Bottom of the lowest band, from local energies, in a centred rectangular lattice with plane group c2mm

A particle in the infinite continuum has H = −∇² + V, where

V = −1.5 C₁ + 1.5 C₂
C₁ = cos x cos y
C₂ = cos 2y

The coordinates are the phases bᵢ·r of the conventional cell's reciprocal basis, so ∇² = ∂x² + 0.5∂y², with energies in units of ħ²b₁²/2m. Reciprocal vectors G = (h, j) have integer entries with h + j even, and |G|² = h² + 0.5j². Bound the least energy E₀, which is measured from V's mean.

Bounds are rounded outwards (lower ones down, upper ones up). Percentages come from the printed numbers.

Term by term V ≥ −(1.5×1 + 1.5×1) = −3, and subdividing the cell proves V ≥ v = −1.69. To improve on E₀ ≥ −1.69, write H = (∇ + ∇S)†·(∇ + ∇S) + ε, with S real and periodic. Here ε = V + ∇²S − |∇S|² is the local energy of exp(−S). The first term is nonnegative and annihilates exp(−S), so min ε ≤ E₀ ≤ max ε (Barta).

Build S from C₁ and C₂. Each symmetrized wave C below has −∇²C = tC, so its coefficient in ∇Cᵢ·∇Cⱼ is that in CᵢCⱼ times (tᵢ + tⱼ − t)/2.

wave | t | size at most
C₁ | 1.5 | 1
C₂ | 2 | 1
C₃ = cos 2x | 4 | 1
C₄ = cos x cos 3y | 5.5 | 1
C₅ = cos 2x cos 2y | 6 | 1
C₆ = cos 4y | 8 | 1

C₁² = 1/4 + (1/4) C₂ + (1/4) C₃ + (1/4) C₅, so |∇C₁|² = 3/8 + (1/8) C₂ − (1/8) C₃ − (3/8) C₅
C₁C₂ = (1/2) C₁ + (1/2) C₄, so ∇C₁·∇C₂ = (1/2) C₁ − (1/2) C₄
C₂² = 1/2 + (1/2) C₆, so |∇C₂|² = 1 − C₆

For S = s₁C₁ + s₂C₂, ε has mean −0.375 s₁² − s₂², and its terms include C₁ times −1.5 − 1.5 s₁ − s₁s₂ and C₂ times 1.5 − 2 s₂ − 0.125 s₁².

The coefficients −1 and 0.75 would make ∇²S cancel V. Tuned for a term-by-term estimate, S = −0.76 C₁ + 0.47 C₂ gives
ε = −0.4375 − 0.0028 C₁ + 0.4878 C₂ + 0.0722 C₃ − 0.3572 C₄ + 0.2166 C₅ + 0.2209 C₆.
The waves add up to at most 1.3575 in size, so E₀ ≥ −1.795, which is no better than v.

Tuned for the true minimum, S = −0.49 C₁ + 0.46 C₂ gives
ε = −0.3016375 − 0.5396 C₁ + 0.5499875 C₂ + 0.0300125 C₃ − 0.2254 C₄ + 0.0900375 C₅ + 0.2116 C₆.
Subdivision proves −0.745 ≤ ε ≤ 1.35 everywhere.

Since min ε is concave in S, it can be maximized numerically, and then proved by subdivision. The listed waves join S in order of their terms' sizes in the last ε above. The shortfall is measured from the upper end of −0.572715 ≤ E₀ ≤ −0.572714, which Ritz's method and a Schur complement give in 510 fully symmetric functions (the ground state is positive, so it has that symmetry).

waves in S | rounded coefficients of C₁, C₂ | E₀ ≥ | relative shortfall | time
C₁ and C₂ | −0.49, 0.47 | −0.742 | 30% | 37 ms
+ C₄, C₆ | −0.56, 0.57 | −0.647 | 13% | 35 ms
+ C₃, C₅ | −0.57, 0.58 | −0.613 | 7.0% | 74 ms
+ 6 more from the previous row's ε | −0.61, 0.63 | −0.5778 | 0.89% | 0.3 s
+ 12 more from the previous row's ε | −0.63, 0.64 | −0.57320 | 0.085% | 3.2 s

Add one wave to C₁ and C₂ and optimize again. C₃ with a rounded coefficient of −0.0074 gives E₀ ≥ −0.720 (removing 13% of the shortfall), C₅ with 0.015 gives −0.713 (17%) and C₆ with 0.017 gives −0.690 (31%). C₄ removes little or nothing.

Second-order perturbation theory gives −1.5²×(1/4)/1.5 − 1.5²×(1/2)/2 ≈ −0.9375, which is provably too low, by about 64% of |E₀|.